Two electrons on a sphere around a magnetic monopole, between two solvable couplings

Two electrons on a sphere that is pierced evenly by two flux quanta have H = ½(π₁² + π₂²) + V, with V = 5/r along the chord r, for unit radius. For a radius of 5 bohr the energy is E/25 hartree. The π are kinetic momenta, every Landau level is kept, and there is no Zeeman term. E is the lowest level with total angular momentum 0, whose states are spatially symmetric.

Bounds are rounded outwards (lower ones down, upper ones up), and λ's fraction of the way between the solvable couplings is rounded down. Relative errors come from the printed numbers.

Write the state as f(r) times the free state in the lowest Landau level. On f, H = 1 + K + V, and means ⟨…⟩ have the weight r⁵ on [0, 2]. Here Krᵏ = ¼k(k + 6) rᵏ − k(k + 4) rᵏ⁻². With V = λ/r and ε = E − 1, f = Σcₖrᵏ needs k(k + 4)cₖ = λcₖ₋₁ + [¼(k − 2)(k + 4) − ε]cₖ₋₂, with c₀ = 1.

To end at degree 1 the series needs ε = 7/4, and then c₁ = (1/5)λ and c₂ = −7/48 + (1/60)λ². The largest zero of c₂, λ² = 35/4, λ ≈ 2.958040, gives the nodeless ground state f ≈ 1 + 0.5916r.

To end at degree 2 the series needs ε = 4, and then c₁ = (1/5)λ, c₂ = −1/3 + (1/60)λ² and c₃ = −(47/1260)λ + (1/1260)λ³. The largest zero of c₃, λ² = 47, λ ≈ 6.855655, gives likewise f ≈ 1 + 1.371r + 0.4500r².

ε(λ) is concave, being a minimum of linear functions, and λ = 5 lies at least 0.52389 of the way from 2.958040 to 6.855655, so ε ≥ 7/4 + 0.52389 × 9/4 ≥ 2.9287. The two exact states, used as trial states, give the tangents 7/4 + 2.04196 × 0.584355 ≤ 2.9433 and 4 − 1.855655 × 0.571203 ≤ 2.9401, whose slopes are their means of 1/r.

At λ = 5 itself, take ε = 2.7, the best from a scan, and stop at degree 2, working with exact coefficients and rounding only for display:
f ≈ 1 + r + 0.19167r²
(K + V − 2.7)f ≈ 0.008333r + 0.2492r².
Both are positive, so Barta gives ε ≥ 2.7.
With 5 and degree 1:
f ≈ 1 + r
(K + V − 5)f ≈ −3.250r.
Their signs differ everywhere, so the mean energy is lower and ε ≤ 5.

⟨Krᵏ⟩ = 0 and ⟨r⟩ = 12/7 give ⟨r²⟩ = 3, ⟨r³⟩ = 16/3 and ⟨r⁴⟩ = 48/5. So Barta's unrounded f has ⟨f²⟩ ≈ 10.976, mean 2.7 + 0.2353074 and variance 0.0009698. The series ends at degree 3 with one change of sign at λ ≈ 3.768, where the second level is therefore at least 27/4, and it rises with λ, so Temple subtracts 0.0009698/(27/4 − 2.9353074).

Against the estimate ε ≈ 2.93510174 from 14 powers:
method | ε | relative error
chord | ≥ 2.9287 | 0.22%
series of degree 2 | ≥ 2.7 | 8.0%
Temple | ≥ 2.935053 | 0.0017%
better tangent | ≤ 2.9401 | 0.17%
series of degree 1 | ≤ 5 | 70%
mean of Barta's f | ≤ 2.93531 | 0.0071%
Hence 3.935053 ≤ E ≤ 3.93531.